The order of the low levels of BHe₂⁷⁺ (line, R = 0.5 bohr)

Two electrons move in the continuum around fixed nuclei: He(1), B and He(2) lie on a line in that order, with spacing R, where R = 0.5. In atomic units Ĥ = h₁ + h₂ + 1/r₁₂, with h = −∇²/2 − 2/r_He(1) − 5/r_B − 2/r_He(2). Energies omit the nuclear repulsion, 2·10/0.5 + 4/1 = 44. The point group is D∞h, of whose rotations about the z axis only multiples of 45° are used to sort the states. Levels are numbered 1¹Σg⁺, 2¹Σg⁺, … in each sector. How much of their order can be proved?

Bounds are rounded outwards (lower ones down, upper ones up). Gaps come from the printed numbers.

The states of h below −2.03 are counted by the eigenvalues above 1 of its Birman–Schwinger kernel. Expanding that in 1950 Sturmians, with a bound on the rest, shows that eigenvalue number 31 is at most 0.923, so there are only 30: 6×σg + 4×σu + 4×πu + 2×πg + 2×δg + δu + φu. Gaussian orbitals |i⟩ approximate those, and 3×σu + 3×σg + 2×πu + πg + δg more allow for correlation. Bounds on their residuals prove h ≥ Σ eᵢ|i⟩⟨i| − 2.03(1 − P), where P projects on all 44. These are the main ones used below, with their radius about the centre of charge, their mean inverse distance from each kind of centre (which shows where they sit) and their e:

orbital | √⟨r²⟩ | ⟨1/r_He(1)⟩ | ⟨1/r_B⟩ | e
1σg | 0.334 | 2.03 | 5.07 | −20.462
1σu | 0.663 | 2.25 | 1.91 | −10.543
1πu | 0.771 | 1.34 | 1.71 | −8.009
2σg | 0.902 | 1.51 | 1.98 | −7.882
3σg | 1.1 | 1.27 | 1.11 | −5.104
1πg | 1.3 | 1.00 | 0.98 | −4.533
2σu | 1.6 | 0.92 | 0.89 | −4.431
1δg | 1.4 | 0.82 | 0.90 | −4.148
2πu | 1.7 | 0.73 | 0.85 | −3.880
4σg | 1.9 | 0.72 | 0.89 | −3.755
5σg | 2.3 | 0.65 | 0.59 | −2.750

Without repulsion a configuration has its bare energy, the sum of its e. A state with an electron outside P is only known to lie above −20.462 − 2.03 = −22.492, a ceiling on every bound from these orbitals. Bazley's projection restores part of the repulsion: by Cauchy–Schwarz, 1/r₁₂ is at least the operator that is (Q r₁₂ Q)⁻¹ on a set Q of configurations and 0 elsewhere, so that replacement lowers every level. Here Q holds all 1936 products, and the true Ĥ in the same space gives upper bounds (44 s). Each gap is relative to the level's distance below the one-electron ion at −20.460.

level | leading configuration (uncertified) | its bare energy | lower | upper | gap
1¹Σg⁺ | (1σg)² 99% | −20.462 − 20.462 = −40.924 | −38.072 | −37.856 | 1.2%
1³Σu⁺ | 1σg 1σu over 99% | −20.462 − 10.543 = −31.005 | −29.484 | −29.465 | 0.21%
1¹Σu⁺ | 1σg 1σu 99% | −20.462 − 10.543 = −31.005 | −29.114 | −29.022 | 1.1%
1³Σg⁺ | 1σg 2σg 99% | −20.462 − 7.882 = −28.344 | −27.097 | −27.081 | 0.24%
1³Πu | 1σg 1πu 99% | −20.462 − 8.009 = −28.471 | −27.074 | −27.051 | 0.35%
1¹Πu | 1σg 1πu 98% | −20.462 − 8.009 = −28.471 | −26.870 | −26.803 | 1.1%
2¹Σg⁺ | 1σg 2σg 96% | −20.462 − 7.882 = −28.344 | −26.789 | −26.689 | 1.6%
2³Σg⁺ | 1σg 3σg 98% | −20.462 − 5.104 = −25.566 | −24.547 | −24.523 | 0.59%
3¹Σg⁺ | 1σg 3σg 97% | −20.462 − 5.104 = −25.566 | −24.526 | −24.495 | 0.77%
2³Σu⁺ | 1σg 2σu 98% | −20.462 − 4.431 = −24.893 | −24.116 | −24.098 | 0.49%
1³Πg | 1σg 1πg 98% | −20.462 − 4.533 = −24.995 | −24.089 | −24.065 | 0.67%
1¹Πg | 1σg 1πg 97% | −20.462 − 4.533 = −24.995 | −24.082 | −24.053 | 0.81%
2¹Σu⁺ | 1σg 2σu 96% | −20.462 − 4.431 = −24.893 | −24.057 | −24.018 | 1.1%
1³Δg | 1σg 1δg 98% | −20.462 − 4.148 = −24.610 | −23.785 | −23.761 | 0.73%
1¹Δg | 1σg 1δg 97% | −20.462 − 4.148 = −24.610 | −23.780 | −23.754 | 0.79%
2³Πu | 1σg 2πu 96% | −20.462 − 3.880 = −24.342 | −23.614 | −23.594 | 0.64%
2¹Πu | 1σg 2πu 94% | −20.462 − 3.880 = −24.342 | −23.559 | −23.519 | 1.3%
3³Σg⁺ | 1σg 4σg 97% | −20.462 − 3.755 = −24.217 | −23.550 | −23.533 | 0.55%
4¹Σg⁺ | 1σg 4σg 93% | −20.462 − 3.755 = −24.217 | −23.479 | −23.432 | 1.6%
4³Σg⁺ | 1σg 5σg 98% | −20.462 − 2.750 = −23.212 | −22.669 | −22.615 | 2.5%
5¹Σg⁺ | 1σg 5σg 97% | −20.462 − 2.750 = −23.212 | −22.662 | −22.602 | 2.8%

The same calculation puts every other level at −22.536 or above, so exactly 7·1 + 4·2 + 6·3 + 4·6 = 57 states lie lower, counting each level's spin and spatial degeneracy. The proved order is 1¹Σg⁺ < 1³Σu⁺ < 1¹Σu⁺ < 1³Σg⁺ < 1³Πu < 1¹Πu < 2¹Σg⁺ < {2³Σg⁺, 3¹Σg⁺} < 2³Σu⁺ < {1³Πg, 1¹Πg, 2¹Σu⁺} < {1³Δg, 1¹Δg} < 2³Πu < {2¹Πu, 3³Σg⁺} < 4¹Σg⁺ < {4³Σg⁺, 5¹Σg⁺}, with chains of overlapping enclosures in braces. Within braces, 1³Πg lies below 2¹Σu⁺. Repulsion puts 1³Σg⁺ below 1¹Πu, although 1σg 2σg starts 0.127 above 1σg 1πu.

Separate Temple–Lehmann bounds with correlated Gaussians narrow 1¹Σg⁺ to [−37.8653172, −37.8652861], 1³Σu⁺ to [−29.4668617, −29.4668262], 1¹Σu⁺ to [−29.0289120, −29.0288710] and 2¹Σg⁺ to [−26.70096, −26.70058].

Where one configuration makes up at least half of both a triplet and a singlet of the same symmetry, the best of these enclosures test Hund's rule. The means are those of the pure configuration in each spin:

configuration | levels | ⟨r₁₂⟩ | ⟨1/r₁₂⟩ | singlet − triplet | lower level
1σg 1σu | 1³Σu⁺, 1¹Σu⁺ | 0.745, 0.625 | 1.57, 2.08 | [0.4379142, 0.4379907] | triplet
1σg 2σg | 1³Σg⁺, 2¹Σg⁺ | 0.901, 0.871 | 1.29, 1.75 | [0.38004, 0.39642] | triplet
1σg 1πu | 1³Πu, 1¹Πu | 0.810, 0.736 | 1.46, 1.78 | [0.181, 0.271] | triplet
1σg 3σg | 2³Σg⁺, 3¹Σg⁺ | 1.10, 1.10 | 1.08, 1.13 | [−0.003, 0.052] | undecided
1σg 2σu | 2³Σu⁺, 2¹Σu⁺ | 1.50, 1.49 | 0.816, 0.907 | [0.041, 0.098] | triplet
1σg 1πg | 1³Πg, 1¹Πg | 1.22, 1.21 | 0.967, 0.990 | [−0.017, 0.036] | undecided
1σg 1δg | 1³Δg, 1¹Δg | 1.32, 1.32 | 0.884, 0.897 | [−0.019, 0.031] | undecided
1σg 2πu | 2³Πu, 2¹Πu | 1.65, 1.64 | 0.770, 0.858 | [0.035, 0.095] | triplet
1σg 4σg | 3³Σg⁺, 4¹Σg⁺ | 1.79, 1.79 | 0.701, 0.809 | [0.054, 0.118] | triplet
1σg 5σg | 4³Σg⁺, 5¹Σg⁺ | 2.21, 2.21 | 0.579, 0.595 | [−0.047, 0.067] | undecided